Bazley's bounds for two particles on a 4-sphere, with Lorentzian repulsion

Two spin-½ fermions on the surface of a 4-sphere in ℝ⁵ have H = −½(∇₁² + ∇₂²) + V, with V = 20/(0.25 + r²) along the chord r, for unit radius. E is the second level of symmetry ¹Fᵉ, whose states are functions of r times (ζ₁z₂ − ζ₂z₁)(ζ₁² − ζ₂²), with ζ = x + iy.

Bounds are rounded outwards (lower ones down, upper ones up). Gaps come from the printed numbers.

Write the state as f(r) times the free state with orbital momenta 1 and 3. On f, H = 11 + K + V, and means ⟨…⟩ have the weight r⁷(4 − r²)³ on [0, 2]. Here Krᵏ = ¼k(k + 14) rᵏ − k(k + 6) rᵏ⁻², so Kr² = −16 + 8r² and Kr⁴ = −40r² + 18r⁴. ⟨Krᵏ⟩ = 0 gives ⟨r²⟩ = 2, ⟨r⁴⟩ = 40/9, ⟨r⁶⟩ = 32/3, ⟨r⁸⟩ = 896/33 and ⟨r¹⁰⟩ = 7168/99.

K has eigenfunctions f₀ = 1, f₁ = 1 − (1/2)r² and f₂ = 1 − (9/8)r² + (9/32)r⁴, at 0, 8 and 18, and ⟨f₁²⟩ = ⟨1 − r² + (1/4)r⁴⟩ = 1 − 2 + 10/9 = 1/9 and ⟨f₂²⟩ = ⟨1 − (9/4)r² + (117/64)r⁴ − (81/128)r⁶ + (81/1024)r⁸⟩ = 1 − 9/2 + 65/8 − 27/4 + 189/88 = 1/44. If P projects on the first n, Schwarz's inequality gives Bazley's V ≥ P(PV⁻¹P)⁻¹P. K plus this smaller operator is an n × n matrix with all other levels untouched, so its levels are lower bounds. V⁻¹ = (0.25 + r²)/20 needs
⟨f₀|0.25 + r²|f₀⟩ = ⟨1/4 + r²⟩ = 1/4 + 2 = 9/4
⟨f₀|0.25 + r²|f₁⟩ = ⟨1/4 + (7/8)r² − (1/2)r⁴⟩ = 1/4 + 7/4 − 20/9 = −2/9
⟨f₁|0.25 + r²|f₁⟩ = ⟨1/4 + (3/4)r² − (15/16)r⁴ + (1/4)r⁶⟩ = 1/4 + 3/2 − 25/6 + 8/3 = 1/4
⟨f₀|0.25 + r²|f₂⟩ = ⟨1/4 + (23/32)r² − (135/128)r⁴ + (9/32)r⁶⟩ = 1/4 + 23/16 − 75/16 + 3 = 0
⟨f₁|0.25 + r²|f₂⟩ = ⟨1/4 + (19/32)r² − (181/128)r⁴ + (207/256)r⁶ − (9/64)r⁸⟩ = 1/4 + 19/16 − 905/144 + 69/8 − 42/11 = −4/99
⟨f₂|0.25 + r²|f₂⟩ = ⟨1/4 + (7/16)r² − (459/256)r⁴ + (855/512)r⁶ − (2511/4096)r⁸ + (81/1024)r¹⁰⟩ = 9/176.
Normalized, V⁻¹ ≈ [[0.1125, −0.03333, 0], [−0.03333, 0.1125, −0.04020], [0, −0.04020, 0.1125]], which is inverted before rounding.
For n = 2, inverting and adding K gives [[9.7444, 2.8872], [2.8872, 17.7444]], with second eigenvalue 13.7444 + √(4² + 2.8872²) ≈ 18.678. Merging all its eigenvalues, 8.811 and 18.678, with the untouched 18, 30, … leaves E − 11 ≥ 18.000.
For n = 3, inverting and adding K gives [[9.8836, 3.3572, 1.1997], [3.3572, 19.3305, 4.0489], [1.1997, 4.0489, 28.3358]], with second eigenvalue 18.576 < 30, so E − 11 ≥ 18.575.

Rayleigh–Ritz in the same functions gives upper bounds. Here are the bounds on E − 11, with gaps relative to V's shift of this level, about 10.6.
n | lower | upper | gap
2 | 18.000 | 20.886 | 27%
3 | 18.5757 | 18.5769 | 0.011%
4 | 18.576282 | 18.576348 | 0.00062%
8 | 18.576323004 | 18.576323057 | 5.0×10⁻⁷%
16 | 18.57632304723 | 18.57632304724 | 9.4×10⁻¹¹%
Altogether 29.57632304723 ≤ E ≤ 29.57632304724.